Forces and potentials from energy bounds for ¹A₁, ³B₂ and ¹B₂ in He₄H⁷⁺ (twisted bow tie, R = 1.25 bohr)

Two electrons move in the continuum around fixed nuclei: the equilateral triangles H–He(1)–He(2) and H–He(3)–He(4), of side R, point in opposite directions from H, in perpendicular planes, where R = 1.25. In atomic units Ĥ = h₁ + h₂ + 1/r₁₂, with h = −∇²/2 − 1/r_H − 2/r_He(1) − 2/r_He(2) − 2/r_He(3) − 2/r_He(4). Energies omit the nuclear repulsion, 4·2/1.25 + 2·4/1.25 + 4·4/2.3385 ≈ 19.642. The point group is D2d, with H at (0, 0, 0) and He(1) at (0.44, −0.44, 1.08) and the others placed by symmetry. In each of the sectors ¹A₁ (totally symmetric), ³B₂ (transforming like z) and ¹B₂, the levels are E₀ ≤ E₁ ≤ …, with each multiplet counted once. What does an enclosure of E₀ prove about the exact state?

Bounds are rounded outwards (lower ones and ρ down, upper ones up), and the factor 2λ + 2c − s is rounded up. Relative widths come from the printed numbers.

Certified lower bounds on the levels of h include −7.003 (1a₁), −6.445 (1b₂), −5.276 (1e), −4.744 (2a₁) and −3.214 (2b₂). Their sums bound the levels of Ĥ, as the repulsion is positive. Bazley's projection, 1/r₁₂ ≥ (Q r₁₂ Q)⁻¹ with Q spanned by the pairs of 28 orbitals, restores part of it:

sector | some low configurations without repulsion | Bazley's E₀ ≥ | Bazley's E₁ ≥
¹A₁ | (1a₁)² −14.006, (1b₂)² −12.890, 1a₁ 2a₁ −11.747 | −13.222 | −12.099
³B₂ | 1a₁ 1b₂ −13.448, 1b₂ 2a₁ −11.189, 1a₁ 2b₂ −10.217 | −12.914 | −10.575
¹B₂ | 1a₁ 1b₂ −13.448, 1b₂ 2a₁ −11.189, (1e)² −10.552 | −12.446 | −10.421

A normalized ψ of K correlated Gaussians has λ = ⟨Ĥ⟩ and r = (Ĥ − λ)ψ. Even with half its kinetic energy, h is certified to stay above −9.8. So with T the electrons' kinetic energy and any s > 0, Ĥ + c ≥ (T + s)/2 for c = 19.6 + s/2. Given ρ ≤ E₁ and μ ≥ ⟨r|(Ĥ + c)⁻¹|r⟩, the weighted Temple inequality bounds λ − E₀ by ε = μ(ρ + c)/(ρ − λ). Where Bazley's bound on E₀ is closer, ε is the distance to that. The part χ of ψ orthogonal to the exact state lies above ρ and has ⟨χ|Ĥ − E₀|χ⟩ ≤ ε, so ‖χ‖² ≤ b = ε/(ρ − λ) and ⟨χ|T|χ⟩ ≤ τ = 2ε + (2λ + 2c − s)b. By hydrogen's inequality ⟨χ|1/r|χ⟩ ≤ ‖χ‖‖∇χ‖, its 1/r₁₂ is at most √(bτ), and its Σ1/r over both electrons twice that. For an operator A ≥ 0, √⟨A⟩ obeys the triangle inequality, so the exact mean lies between the two values (√⟨ψ|A|ψ⟩ ± √⟨χ|A|χ⟩)², once the larger is divided by 1 − b. Each step is rounded outwards, with μ covering the rounding of λ, and each ± has one more unit in its last digit for the rounding of the root before it.

¹A₁ has ρ = −12.099, s = 2 and c = 20.6. Some smaller bases give:

K | λ | μ | ε | b | τ | √(T in ψ) ± √τ | exact T
16 | −13.1888 | 0.0105 | 0.0332 | 0.0305 | 0.458 | 1.853 ± 0.678 | [1.3, 6.7]
32 | −13.1922 | 0.00158 | 0.0123 | 0.0113 | 0.170 | 1.855 ± 0.414 | [2.0, 5.3]
64 | −13.19275 | 0.000187 | 0.00146 | 0.00134 | 0.0201 | 1.855 ± 0.143 | [2.9, 4.0]

At K = 128 (56 s), λ = −13.192812 and μ = 2.37×10⁻⁵. Rounding up, ε = 0.000185, b = 0.000185/1.093812 = 0.000170, τ = 2·0.000185 + 12.82·0.000170 = 0.00255 and √(bτ) = 0.000659.

A | mean in ψ | its root ± √(bound in χ) | exact mean | relative width
T | 3.44083 | 1.8549 ± 0.0506 | [3.25, 3.64] | 11%
1/r₁₂ | 0.70763 | 0.8412 ± 0.0258 | [0.664, 0.752] | 12%
Σ1/r_H | 2.32495 | 1.5248 ± 0.0365 | [2.21, 2.44] | 9.9%
Σ1/r_He(1) | 1.87704 | 1.3701 ± 0.0365 | [1.77, 1.98] | 11%

³B₂ has ρ = −10.575, s = 5 and c = 22.1. Some smaller bases give:

K | λ | μ | ε | b | τ | √(T in ψ) ± √τ | exact T
16 | −12.9009 | 0.00269 | 0.0131 | 0.00564 | 0.102 | 2.054 ± 0.321 | [3.0, 5.7]
32 | −12.90194 | 0.000445 | 0.00221 | 0.000950 | 0.0172 | 2.054 ± 0.133 | [3.6, 4.8]
64 | −12.902114 | 6.76×10⁻⁵ | 0.000335 | 0.000144 | 0.00260 | 2.0542 ± 0.0511 | [4.01, 4.44]

At K = 128 (48 s), λ = −12.9021376 and μ = 8.23×10⁻⁶. Rounding up, ε = 0.0000408, b = 0.0000408/2.3271376 = 1.76×10⁻⁵, τ = 2·0.0000408 + 13.40·1.76×10⁻⁵ = 0.000318 and √(bτ) = 7.49×10⁻⁵.

A | mean in ψ | its root ± √(bound in χ) | exact mean | relative width
T | 4.21996 | 2.0543 ± 0.0180 | [4.14, 4.30] | 3.8%
1/r₁₂ | 0.524998 | 0.72457 ± 0.00867 | [0.512, 0.538] | 5.0%
Σ1/r_H | 2.03950 | 1.4281 ± 0.0124 | [2.004, 2.076] | 3.5%
Σ1/r_He(1) | 1.95095 | 1.3968 ± 0.0124 | [1.916, 1.986] | 3.6%

¹B₂ has ρ = −10.421, s = 5 and c = 22.1. Some smaller bases give:

K | λ | μ | ε | b | τ | √(T in ψ) ± √τ | exact T
16 | −12.3670 | 0.00888 | 0.0533 | 0.0274 | 0.504 | 1.982 ± 0.711 | [1.6, 7.5]
32 | −12.37028 | 0.00156 | 0.00935 | 0.00480 | 0.0882 | 1.984 ± 0.298 | [2.8, 5.3]
64 | −12.37085 | 0.000196 | 0.00118 | 0.000606 | 0.0112 | 1.984 ± 0.107 | [3.52, 4.38]

At K = 128 (43 s), λ = −12.370929 and μ = 2.87×10⁻⁵. Rounding up, ε = 0.000172, b = 0.000172/1.949929 = 8.83×10⁻⁵, τ = 2·0.000172 + 14.46·8.83×10⁻⁵ = 0.00163 and √(bτ) = 0.000380.

A | mean in ψ | its root ± √(bound in χ) | exact mean | relative width
T | 3.93582 | 1.9839 ± 0.0405 | [3.77, 4.10] | 8.4%
1/r₁₂ | 0.98747 | 0.9937 ± 0.0196 | [0.948, 1.027] | 8.0%
Σ1/r_H | 2.15062 | 1.4665 ± 0.0277 | [2.07, 2.24] | 7.9%
Σ1/r_He(1) | 1.89295 | 1.3758 ± 0.0277 | [1.81, 1.97] | 8.5%

The total energy E is E₀ ∈ [λ − ε, λ] plus the centres' own [19.6418, 19.6419]. The virial theorem gives the force on a uniform stretch, −R dE/dR = E + ⟨T⟩:

state | E | E + ⟨T⟩ | dE/dR | the frame tends to
¹A₁ | [6.4488, 6.4491] | [9.6988, 10.0891] | [−8.08, −7.75] | expand
³B₂ | [6.7396, 6.7398] | [10.8796, 11.0398] | [−8.84, −8.70] | expand
¹B₂ | [7.2706, 7.2710] | [11.0406, 11.3710] | [−9.10, −8.83] | expand

The exact means are ordered (with chains of overlapping ones in braces) as follows.
T: ¹A₁ < ¹B₂ < ³B₂
1/r₁₂: ³B₂ < ¹A₁ < ¹B₂
Σ1/r_H: {³B₂, ¹B₂, ¹A₁}, where ³B₂ lies below ¹A₁
Σ1/r_He(1): {¹A₁, ¹B₂, ³B₂}